Barta and Temple with polynomials for a linear-plus-quadratic potential in a ball

(a) A particle in the unit ball, with ψ = 0 on the boundary, has H = −∇² + V with V = 8r − 12r² (ħ²/2m = 1). E₀ is its lowest energy with angular momentum ℓ = 2. Enclose E₀.
(b) As in (a), with V = 12r − 12r².

Bounds are rounded outwards (lower ones down, upper ones up), the second level without V is rounded down, and energy variances are rounded up. Gaps and percentages come from the rounded numbers as printed.

(a) Writing ψ = r²Yf(r), with Y a spherical harmonic, makes f a radial function in 7 dimensions, with ∇²f = f″ + 6f′/r and weight r⁶.

If f > 0 inside, Barta's inequality gives E₀ ≥ inf U, where U = Hf/f.

For f = (1 − r)(1 − 3r/4) = 1 − 7r/4 + 3r²/4, Hf = 21/(2r) − 21/2 + 8r − 26r² + 27r³ − 9r⁴, and
  r(4 − 3r)(U − 187/6) = 42 − 374r/3 + 251r²/2 − 72r³ + 36r⁴ = (r − 2/3)²[36(r − 1/3)² + 19/2] + 64(r − 3/4)² ≥ 0
so E₀ ≥ 187/6 > 31.166.

Without V the second level of this sector is j² > 82, with j the second zero of the Bessel function of order 5/2. As
  V + 4 = 4 + 8r − 12r² = (1 − r)(4 + 12r) ≥ 0
H's second level is E₁ ≥ 82 − 4 = 78 = ρ. If E₁ ≥ ρ, then (H − E₀)(H − ρ) ≥ 0, so a state of mean energy η < ρ and variance σ² gives Temple's bounds η − σ²/(ρ − η) ≤ E₀ ≤ η.

For f = 1 − 4r/3 + r³/3, (H − 33)f = 8/r − 33 + 44r − 68r²/3 + 5r³ + 8r⁴/3 − 4r⁵. Averaging over the normalized measure, ⟨rⁿ⟩ = 7/(n + 7). Then
  ‖f‖² = ⟨1 − 8r/3 + 16r²/9 + 2r³/3 − 8r⁴/9 + r⁶/9⟩ = 1 − 7/3 + 112/81 + 7/15 − 56/99 + 7/117 = 592/57915
  (f, (H − 33)f) = ⟨8/r − 131/3 + 88r − 236r²/3 + 218r³/9 + 32r⁴/3 − 136r⁵/9 + 7r⁶ + 8r⁷/9 − 4r⁸/3⟩ = 28/3 − 131/3 + 77 − 1652/27 + 763/45 + 224/33 − 238/27 + 49/13 + 4/9 − 28/45 = 2/1287
  ‖(H − 33)f‖² = ⟨64/r² − 528/r + 1793 − 9800r/3 + 3512r² − 2282r³ + 6424r⁴/9 + 272r⁵ − 4031r⁶/9 + 208r⁷ − 296r⁸/9 − 64r⁹/3 + 16r¹⁰⟩ = 448/5 − 616 + 1793 − 8575/3 + 24584/9 − 7987/5 + 4088/9 + 476/3 − 28217/117 + 104 − 2072/135 − 28/3 + 112/17 = 280/5967
so η = 33 + (2/1287)/(592/57915) = 9813/296 and σ² = (280/5967)/(592/57915) − (45/296)² < 4.57. Thus E₀ ≥ 9813/296 − 4.57/(78 − 9813/296) > 33.050.

So 33.050 ≤ E₀ ≤ 33.153, a gap of 0.31% of the kinetic energy (33.2). Numerically (uncertified) E₀ ≈ 33.1138. On the same scale the lower bounds 31.166 and 33.050 miss it by 5.9% and 0.19%, and the upper by 0.12%.

(b) For f = (1 − r)(1 − 3r/4) = 1 − 7r/4 + 3r²/4, Hf = 21/(2r) − 21/2 + 12r − 33r² + 30r³ − 9r⁴, and
  r(4 − 3r)(U − 34) = 42 − 136r + 150r² − 84r³ + 36r⁴ = (r − 2/3)²[6(r − 3)² + 30r²] + 32(r − 3/4)² ≥ 0
so E₀ ≥ 34.

As
  V = 12r − 12r² = 12r(1 − r) ≥ 0
H's second level is E₁ ≥ 82 = ρ.

For f = 1 − 4r/3 + r³/3, (H − 36)f = 8/r − 36 + 52r − 28r² + 4r³ + 4r⁴ − 4r⁵. Averaging over the normalized measure, ⟨rⁿ⟩ = 7/(n + 7). Then
  ‖f‖² = ⟨1 − 8r/3 + 16r²/9 + 2r³/3 − 8r⁴/9 + r⁶/9⟩ = 1 − 7/3 + 112/81 + 7/15 − 56/99 + 7/117 = 592/57915
  (f, (H − 36)f) = ⟨8/r − 140/3 + 100r − 284r²/3 + 88r³/3 + 16r⁴ − 56r⁵/3 + 20r⁶/3 + 4r⁷/3 − 4r⁸/3⟩ = 28/3 − 140/3 + 175/2 − 1988/27 + 308/15 + 112/11 − 98/9 + 140/39 + 2/3 − 28/45 = −97/38610
  ‖(H − 36)f‖² = ⟨64/r² − 576/r + 2128 − 4192r + 4784r² − 3136r³ + 848r⁴ + 480r⁵ − 624r⁶ + 256r⁷ − 16r⁸ − 32r⁹ + 16r¹⁰⟩ = 448/5 − 672 + 2128 − 3668 + 33488/9 − 10976/5 + 5936/11 + 280 − 336 + 128 − 112/15 − 14 + 112/17 = 394/8415
so η = 36 + (−97/38610)/(592/57915) = 42333/1184 and σ² = (394/8415)/(592/57915) − (291/1184)² < 4.53. Thus E₀ ≥ 42333/1184 − 4.53/(82 − 42333/1184) > 35.656.

So 35.656 ≤ E₀ ≤ 35.755, a gap of 0.30% of the kinetic energy (33.2). Numerically (uncertified) E₀ ≈ 35.7193. On the same scale the lower bounds 34.000 and 35.656 miss it by 5.2% and 0.19%, and the upper by 0.11%.